The equation of state of the t–Jz model on the diamond chain

Spin-½ electrons move on an infinite one-dimensional lattice with sites A, B and C in each cell, and the operators c are projected so that no site is doubly occupied. Each cell's bonds, with the far end's cell offset in brackets, are A–B, A–C, B–A(1), C–A(1). Coordination numbers are 4 for A, and 2 for B and C.

  H = Σ_bonds [−t T_ij + Jz(Sᶻ_i Sᶻ_j − (1/4) n_i n_j)],

with T_ij = Σ_σ (c†_iσ c_jσ + h.c.), n_i = n_i↑ + n_i↓ and S_i the spin at i. Here t = 1 and Jz = 1.5. Let e(n) be the ground-state energy per site at n electrons per site. What do bounds on it prove about the chemical potential, the charge gap at n = 2/3 and phase separation?

Bounds are rounded outwards (lower ones down, upper ones up), the lines' intercepts down and trial values Φ up. Percentages come from the printed numbers.

Lower bounds come from Anderson's argument. In a symmetry-averaged state equivalent terms have equal means, so one cell of H − μ Σ n_i has the same mean as any cluster operator h with the same total coefficient for each type of term. That mean is at least the lowest level of h over all particle numbers. The equivalent sites are B ~ C. The coefficients are optimized on the sites A0 B0 C0 A1 B1, and then on A0 B0 C0 A1 B1 C1 A2 B2 C2 A3, there with T_ij and S_i·S_j allowed on further pairs, in 11 s a point. Sites are named by position, so B1 is site B of cell 1. Upper bounds are from matrix-product states of bond dimension up to 56. The gap between the two is given relative to the energy that the upper bound gains over uncorrelated sites, filled at random.

At n = 2/3, with sites numbered from 1 as listed, the coefficients on five sites, at μ = 0.02, round to
  h = −1.42(T_12 + T_13)/2 − 2.03(T_24 + T_34)/2 − 0.55 T_45 + 1.45(Sᶻ_1 Sᶻ_2 + Sᶻ_1 Sᶻ_3)/2 + 3.15(Sᶻ_2 Sᶻ_4 + Sᶻ_3 Sᶻ_4)/2 + 1.4 Sᶻ_4 Sᶻ_5 − 0.27(n_1 n_2 + n_1 n_3)/2 − 0.78(n_2 n_4 + n_3 n_4)/2 − 0.45 n_4 n_5 − 0.29 n_1 + 0.27 n_4 − 0.46(n_2 + n_3)/2 + 0.42 n_5.
With 0, 1, 2, … electrons the lowest levels are about 0.00, −1.88, −3.057, −3.060, −3.064, −3.060. The proved minimum gives e ≥ [−3.0641 + 0.02 × 2]/3 ≥ −1.0081. A separate certificate, not shown, has less rounded coefficients, and its own minimum over all particle numbers gives −1.0064.

The table's other lower bounds, including all those on 10 sites, come from separate certificates that are not shown. Unless stated otherwise, what follows uses the better lower bound in each row. Each certificate holds at every density, as a line of slope μ below e(n).
n | lower bound, 5 sites | lower bound, 10 sites | upper bound | uncorrelated sites | gap | the better bound's line
1/9 | −0.3144 | −0.3100 | −0.3030 | −0.0062 | 2.4% | −0.0278 − 2.54n
1/6 | −0.4715 | −0.4487 | −0.4375 | −0.0139 | 2.6% | −0.0402 − 2.451n
1/3 | −0.8161 | −0.7570 | −0.7400 | −0.0556 | 2.5% | −0.301 − 1.368n
4/9 | −0.9518 | −0.8679 | −0.8485 | −0.0988 | 2.6% | −0.5759 − 0.657n
1/2 | −0.9791 | −0.8972 | −0.8793 | −0.1250 | 2.4% | −0.7037 − 0.387n
2/3 | −1.0064 | −0.9351 | −0.9078 | −0.2222 | 4.0% | −0.8051 − 0.195n
7/9 | −1.0043 | −0.9567 | −0.9440 | −0.3025 | 2.0% | −0.8051 − 0.195n
5/6 | −1.0032 | −0.9676 | −0.9581 | −0.3472 | 1.6% | −0.8051 − 0.195n
8/9 | −1.0022 | −0.9784 | −0.9632 | −0.3951 | 2.7% | −0.8051 − 0.195n
Exactly, e(0) = 0.

Since e is convex, its slopes on either side of n lie between those of any chords to a lower and a higher density. The best chords give:
  n = 1/9: μ ≥ (−0.3100 − 0)/(1/9) ≥ −2.79 and μ ≤ (−0.4375 + 0.3100)/(1/18) ≤ −2.29
  n = 1/6: μ ≥ (−0.4487 + 0.3030)/(1/18) ≥ −2.63 and μ ≤ (−0.7400 + 0.4487)/(1/6) ≤ −1.74
  n = 1/3: μ ≥ (−0.7570 + 0.4375)/(1/6) ≥ −1.92 and μ ≤ (−0.8485 + 0.7570)/(1/9) ≤ −0.82
  n = 4/9: μ ≥ (−0.8679 + 0.7400)/(1/9) ≥ −1.16 and μ ≤ (−0.9581 + 0.8679)/(7/18) ≤ −0.23
  n = 1/2: μ ≥ (−0.8972 + 0.8485)/(1/18) ≥ −0.88 and μ ≤ (−0.9581 + 0.8972)/(1/3) ≤ −0.18
  n = 2/3: μ ≥ (−0.9351 + 0.8793)/(1/6) ≥ −0.34 and μ ≤ (−0.9581 + 0.9351)/(1/6) ≤ −0.13
  n = 7/9: μ ≥ (−0.9567 + 0.8793)/(5/18) ≥ −0.28 and μ ≤ (−0.9632 + 0.9567)/(1/9) ≤ −0.05
  n = 5/6: μ ≥ (−0.9676 + 0.8793)/(1/3) ≥ −0.27 and μ ≤ (−0.9632 + 0.9676)/(1/18) ≤ 0.08
  n = 8/9: μ ≥ (−0.9784 + 0.8793)/(7/18) ≥ −0.26
The charge gap at n = 2/3, the jump of the slope, is at most −0.13 + 0.34 = 0.21. Chords cannot show that it is positive.

If two densities coexist, e is linear between them. That rules out these pairs, and any that enclose them:
  0 and 1/6: mixed with weights 1/3 and 2/3, they have energy at least −0.2992, but e(1/9) ≤ −0.3030;
  1/9 and 1/3: mixed with weights 3/4 and 1/4, they have energy at least −0.4218, but e(1/6) ≤ −0.4375;
  1/6 and 4/9: mixed with weights 2/5 and 3/5, they have energy at least −0.7003, but e(1/3) ≤ −0.7400;
  1/3 and 2/3: mixed with weights 1/2 and 1/2, they have energy at least −0.8461, but e(1/2) ≤ −0.8793.

At a given μ the density minimizes e − μn. A line a + sn and a trial value Φ of e − μn then require a + (s − μ)n ≤ Φ.
  At μ = −2.1 the state with n = 1/6 reaches −0.0875, so n ≥ (−0.0875 + 0.0278)/(−2.54 + 2.1) ≥ 0.13 and n ≤ (−0.0875 + 0.3010)/(−1.368 + 2.1) ≤ 0.30.
  At μ = −1.6 the state with n = 1/3 reaches −0.2066, so n ≥ (−0.2066 + 0.0402)/(−2.451 + 1.6) ≥ 0.19 and n ≤ (−0.2066 + 0.5759)/(−0.657 + 1.6) ≤ 0.40.
  At μ = −1.1 the state with n = 1/3 reaches −0.3733, so n ≥ (−0.3733 + 0.3010)/(−1.368 + 1.1) ≥ 0.26 and n ≤ (−0.3733 + 0.5759)/(−0.657 + 1.1) ≤ 0.46.
  At μ = −0.7 the state with n = 4/9 reaches −0.5373, so n ≥ (−0.5373 + 0.3010)/(−1.368 + 0.7) ≥ 0.35 and n ≤ (−0.5373 + 0.8051)/(−0.195 + 0.7) ≤ 0.54.